Local energies of the spin-½ XXZ chain with a field along z

Each site n ∈ ℤ has a spin Sₙ of length ½ (ħ = 1), and

H = Σₙ [SˣₙSˣₙ₊₁ + SʸₙSʸₙ₊₁ + 2 SᶻₙSᶻₙ₊₁ − 0.25 Sᶻₙ].

Bound the ground-state energy per site, e, by Barta's inequality with Jastrow functions.

Bounds are rounded outwards (lower ones down, upper ones and ⟨H⟩ up), but a fraction's decimal after ≈ is rounded to the nearest. Gaps come from the printed bounds.

Turning S₁, S₃, … by π about z leaves no positive off-diagonal element. The ground state is then nonnegative, so for any ψ > 0, e is an average of the local energy Hψ/ψ per site over configurations, and at least its minimum.

For ψ = 1 the local energy is 0.375 on the repeated pattern ↑, 0.625 on ↓, −1 on ↑↓, −13/24 on ↑↑↓ and −11/24 on ↑↓↓, and a search of all patterns finds nothing lower than −1.

For ψ = Πₙ u^(2 SᶻₙSᶻₙ₊₁), lowering Sᶻₙ and raising Sᶻₙ₊₁ multiplies ψ by u^(−2Sᶻₙ₋₁ + 2Sᶻₙ₊₂) (with the values before the move).

pattern | local energy | at u = 3/5
↑ | 0.375 | 0.3750
↓ | 0.625 | 0.6250
↑↓ | −0.5 − 0.5u² | −0.6800
↑↑↓ | −13/24 | −0.5417
↑↑↓↓ | −0.25u⁻² | −0.6944

Each piece of the local energy depends on at most four consecutive spins, so a configuration is a path through overlapping words, and the lowest is a cycle. The table shows a few, including the lowest from a search of them all, the pattern ↑↑↓↓, so e ≥ −25/36 ≈ −0.6944. In units of 1/1800, the pieces that depend on a word's last spin and on none later add up to 675 on ↑↑↑↑, −675 on ↑↑↑↓, −2025 on ↑↑↓↑, −1375 on ↑↑↓↓, −225 on ↑↓↑↑, −999 on ↑↓↑↓, −1125 on ↑↓↓↑, 1125 on ↑↓↓↓, 675 on ↓↑↑↑, −675 on ↓↑↑↓, −1449 on ↓↑↓↑, 225 on ↓↑↓↓, −1825 on ↓↓↑↑, −1575 on ↓↓↑↓, −1125 on ↓↓↓↑, 1125 on ↓↓↓↓. With V equal to −200 on ↑↑↑, −775 on ↑↑↓, 0 on ↑↓↑, −650 on ↑↓↓, −200 on ↓↑↑, −199 on ↓↑↓, −775 on ↓↓↑, −650 on ↓↓↓, adding V(word without its first spin) − V(word without its last) brings each to −1250 or more.

For ψ = Πₙ u^(2 SᶻₙSᶻₙ₊₁) v^(2 SᶻₙSᶻₙ₊₂) w^(2 SᶻₙSᶻₙ₊₃), lowering Sᶻₙ and raising Sᶻₙ₊₁ multiplies ψ by u^(−2Sᶻₙ₋₁ + 2Sᶻₙ₊₂) v^(−2Sᶻₙ₋₂ + 2Sᶻₙ₋₁ − 2Sᶻₙ₊₂ + 2Sᶻₙ₊₃) w^(−2Sᶻₙ₋₃ + 2Sᶻₙ₋₂ − 2Sᶻₙ₊₃ + 2Sᶻₙ₊₄).

pattern | local energy | at u = 2/5, v = 7/9, w = 9/10
↑ | 0.375 | 0.3750
↓ | 0.625 | 0.6250
↑↓ | −0.5 − 0.5u²v⁻⁴w⁴ | −0.6434
↑↑↓ | −5/24 − (1/3)v²w⁻⁴ | −0.5157
↑↑↓↓ | −0.25u⁻²v⁴ | −0.5718
↑↑↑↓↓↓ | 1/6 − (1/6)u⁻²w⁴ | −0.5168
↑↑↓↑↓↓ | −1/3 − (1/12)(u⁻²v⁴w⁻⁴ + u²w⁻⁴) | −0.6442

With words of eight spins, the search finds no cycle below the pattern ↑↑↓↑↓↓, so e ≥ −0.6442.

A matrix-product state of bond dimension 32 gives e ≤ −0.617. Each row below optimizes one factor for every product of z components of its type, but for the conserved total, whose factor affects only ⟨H⟩ and is tuned for that. The factors printed above were simplified, so a row of the same type can do better. A gap is the distance to −0.617 as a fraction of |e| ≈ 0.617.

products | factors | e ≥ | gap | some lowest patterns | ⟨H⟩ in ψ | time without ⟨H⟩
pairs, distance ≤ 1 | 1 | −0.684 | 11% | ↑↓, ↑↑↓↓ | −0.521 | 0.01 s
pairs, distance ≤ 2 | 2 | −0.684 | 11% | ↑↓, ↑↑↓, ↑↑↓↓ | −0.366 | 0.01 s
pairs, distance ≤ 3 | 3 | −0.643 | 4.2% | ↑↓, ↑↑↑↓↓↓, ↑↑↓↓↑↓ | −0.579 | 0.02 s
pairs, distance ≤ 4 | 4 | −0.643 | 4.2% | ↑↓, ↑↑↑↓↓, ↑↑↑↓↓↓ | −0.573 | 0.03 s
pairs, distance ≤ 5 | 5 | −0.637 | 3.2% | ↑↓, ↑↑↑↑↓↓↓↓, ↑↑↓↑↓↑↓↓ | −0.579 | 0.06 s
pairs, distance ≤ 6 | 6 | −0.637 | 3.2% | ↑↓, ↑↑↑↑↓↓↓↓, ↑↑↓↑↓↑↓↓ | not computed | 0.2 s
degree ≤ 4, distance ≤ 4 | 14 | −0.643 | 4.2% | ↑↓, ↑↑↑↓, ↑↓↓↓ | −0.458 | 0.2 s
degree ≤ 4, distance ≤ 5 | 25 | −0.630 | 2.1% | ↑↓, ↑↑↓↓, ↑↑↑↑↓↓↓↓ | 0.373 | 0.9 s

So local energies and that state give −0.630 ≤ e ≤ −0.617. The lower bound comes from the optimized factors of the row “degree ≤ 4, distance ≤ 5”, by a separate certificate that is not printed. For comparison, locally translation-invariant density matrices on seven spins give e ≥ −0.630 (0.2 s).